Temple and Schur bounds for Fe₄ as a sulfide-bridged cubane

All 4 sites are Fe²⁺ (s = 2). H = Σ J Sᵢ·Sⱼ over 6 bonds (model values, cm⁻¹):
J = 55 on 1–2
J = 50 on 1–3, 1–4, 2–4, 3–4
J = 40 on 2–3
Bound E(S), the lowest energy of total spin S, and find the ground state's spin.

Bounds are rounded outwards (lower ones down, upper ones up), and the squared elements w and the terms of Schur's sum are rounded up. Errors and differences come from the printed numbers.

With S(…) summing spins, H is H₀ = 40 S₂·S₃ + 50 S₁·S(2,3) + 50 S(1,2,3)·S₄ plus V = 5 S₁·S₂. If S(2,3) and S(1,2,3) have spins a and b, H₀ has Kambe's levels ε = −5 a(a+1) + 25 S(S+1) − 540. Also 5 S₁·S₂ ≥ −5×2×(2 + 1) = −30.

By Weyl, a sector's nth level is at least its nth ε − 30; ρ is this bound for n = 2. Its first Kambe state has ⟨H⟩ = η ≥ E, where each bond of V adds J × projection factors × the dot product of the groups it joins. V's squared elements w to other states follow from 6j symbols, and only nonzero ones are listed. Temple gives E ≥ η − Σw/(ρ − η) if η < ρ. The Schur complement gives E ≥ L if L < ρ and Σ w/(ε − 30 − L) ≤ η − L.

S = 0, 5 multiplets: (a, b) = (4, 2) at ε = −640, (3, 2) at −600, (2, 2) at −570, (1, 2) at −550, …
  η = −640 + 5×(1/2)×(−10) = −665, and ρ = −630.
  To (3, 2) at −600: w = 5²×9/7 < 32.15
  Temple: E ≥ −665 − 32.15/35 ≥ −665.919.
  Schur: L = −665.896 works, as 32.15/35.896 ≤ 0.8957 ≤ 0.896.

S = 1, 12 multiplets: (a, b) = (4, 2) at ε = −590, (4, 3) at −590, (3, 1) at −550, (3, 2) at −550, …
  η = −590 + 5×(1/2)×(−10) = −615. The lowest ε is degenerate, so Weyl's E ≥ −620 stands.

Diagonalization certifies −665.64987 ≤ E(0) ≤ −665.64986. Errors from that upper end, relative to η − E ≈ −665 + 665.64986 = 0.64986, with Schur and Ritz keeping the lowest Kambe states exactly:
  Weyl: ≥ −670 (669%)
  Temple: ≥ −665.919 (41%)
  1 state: ≥ −665.896 (38%), ≤ −665 (100%)
  2 states: ≥ −665.6548 (0.76%), ≤ −665.634 (2.4%)
  3 states: ≥ −665.64996 (0.015%), ≤ −665.64957 (0.045%)
Second-order perturbation theory, −665 − 32.15/40 ≈ −665.804, is too low by 24% of η − E.

For other spins Weyl gives E(2) ≥ −520 from (4, 2), E(3) ≥ −370 from (4, 2), E(4) ≥ −170 from (4, 2), and no less for the rest. So S = 0 is lowest, by between −620 + 665.64986 = 45.64986 and −615 + 665.64987 = 50.64987 cm⁻¹.